Building the Kantorovich potential of three electrons on 9 sites of a triangular lattice

A finite lattice model has three electrons, at most one per site. Along two unit vectors at 60°, the sites are A (1,0), B (2,0), C (3,0), D (1,1), E (2,1), F (0,2), G (1,2), H (2,2), J (0,3):

  A B C
   D E
  F G H
   J

The Coulomb pair energy 100/r is rounded to w = 100, 58, 50, 38, 33 at squared distances r² = 1, 3, 4, 7, 9. The mean occupations are ρ = A 0.5, B 0.2, C 0.6, D 0.2, E 0.4, F 0.2, G 0.2, H 0.2, J 0.5. A plan is a mixture of configurations (lists of occupied sites) with these means, and V is the least mean repulsion of any plan. No quantum state with these occupations has less.

The pair energies are
    B   C   D   E   F   G   H   J
A 100  50 100  58  58  50  38  38
B     100 100 100  50  58  50  38
C          58 100  38  50  58  33
D             100 100 100  58  58
E                  58 100 100  50
F                     100  50 100
G                         100 100
H                              58

Given any potential u on the sites, call a configuration's repulsion minus its sum of u its net energy. If c is the lowest of the 84 net energies, averaging gives V ≥ c + Σ u_i ρ_i. Start from the Fermi–Amaldi potential, 2/3 of Σ_{j≠i} w_ij ρ_j, rounded: u = A 94, B 147, C 95, D 150, E 137, F 123, G 144, H 116, J 86. The lowest is BFH, with c = 150 − 147 − 123 − 116 = −236, so V ≥ −236 + 337.8 = 101.8.

If every lowest configuration has at most k electrons in a set S, but ρ(S) > k, raising u on S by δ gains δ(ρ(S) − k), until a fuller configuration ties. Each step scans many sets for an S with a large gain. It lists the configurations that are lowest, then one that ties with them soonest and its present net energy. A site written twice counts double, and is raised by 2δ.
1. S = CEJ has ρ = 1.5 but gets none from BFH. BEJ has 2 there, at 188 − 147 − 137 − 86 = −182, so δ = 54/2 = 27. Now u = (94, 147, 122, 150, 164, 123, 144, 116, 113), c = −236, V ≥ 142.3.
2. S = ACEGH has ρ = 1.9 but gets 1 from BEJ, BFH, CDJ. AEJ has 2 there, at 146 − 94 − 164 − 113 = −225, so δ = 11. Now u = (105, 147, 133, 150, 175, 123, 155, 127, 113), c = −247, V ≥ 152.2.
3. S = CEH has ρ = 1.2 but gets 1 from AEJ, BEJ, BFH, CDJ. CEJ has 2 there, at 183 − 133 − 175 − 113 = −238, so δ = 9. Now u = (105, 147, 142, 150, 184, 123, 155, 136, 113), c = −256, V ≥ 154.
4. S = ABC has ρ = 1.3 but gets 1 from AEJ, BEJ, BFH, CDJ, CEJ. ACG has 2 there, at 150 − 105 − 142 − 155 = −252, so δ = 4. Now u = (109, 151, 146, 150, 184, 123, 155, 136, 113), c = −260, V ≥ 155.2.
5. S = ABCDEF has ρ = 2.1 but gets 2 from ACG, AEJ, BEJ, BFH, CDJ, CEJ. CEF has 3 there, at 196 − 146 − 184 − 123 = −257, so δ = 3. Now u = (112, 154, 149, 153, 187, 126, 155, 136, 113), c = −266, V ≥ 155.5.
6. S = ABCDEH has ρ = 2.1 but gets 2 from ACG, AEJ, BEJ, BFH, CDJ, CEF, CEJ. CDH has 3 there, at 174 − 149 − 153 − 136 = −264, so δ = 2. Now u = (114, 156, 151, 155, 189, 126, 155, 138, 113), c = −270, V ≥ 155.7.
7. S = AABBCCDEFHJ has ρ = 4.1 but gets 4 from ACG, AEJ, BEJ, BFH, CDH, CDJ, CEF, CEJ. ACH has 5 there, at 146 − 114 − 151 − 138 = −257, so δ = 13. Now u = (140, 182, 177, 168, 202, 139, 155, 151, 126), c = −322, V ≥ 157.

The lowest configurations can now be mixed into ρ, and such a plan attains the bound:
probability | configuration | repulsion | sum of u
0.2 | ACG | 50 + 50 + 50 = 150 | 472
0.2 | AEJ | 58 + 38 + 50 = 146 | 468
0.2 | CDJ | 58 + 33 + 58 = 149 | 471
0.1 | ACH | 50 + 38 + 58 = 146 | 468
0.1 | BEJ | 100 + 38 + 50 = 188 | 510
0.1 | BFH | 50 + 50 + 50 = 150 | 472
0.1 | CEF | 100 + 38 + 58 = 196 | 518
Hence V = 0.2·150 + 0.2·146 + 0.2·149 + 0.1·146 + 0.1·188 + 0.1·150 + 0.1·196 = 157, which is 96.76 below the mean field, Σ_{i<j} w_ij ρ_i ρ_j = 253.76. Relative to that 96.76, the gap was 57% initially, 5.0% after step 2, 1.9% after step 4 and 1.3% after step 6.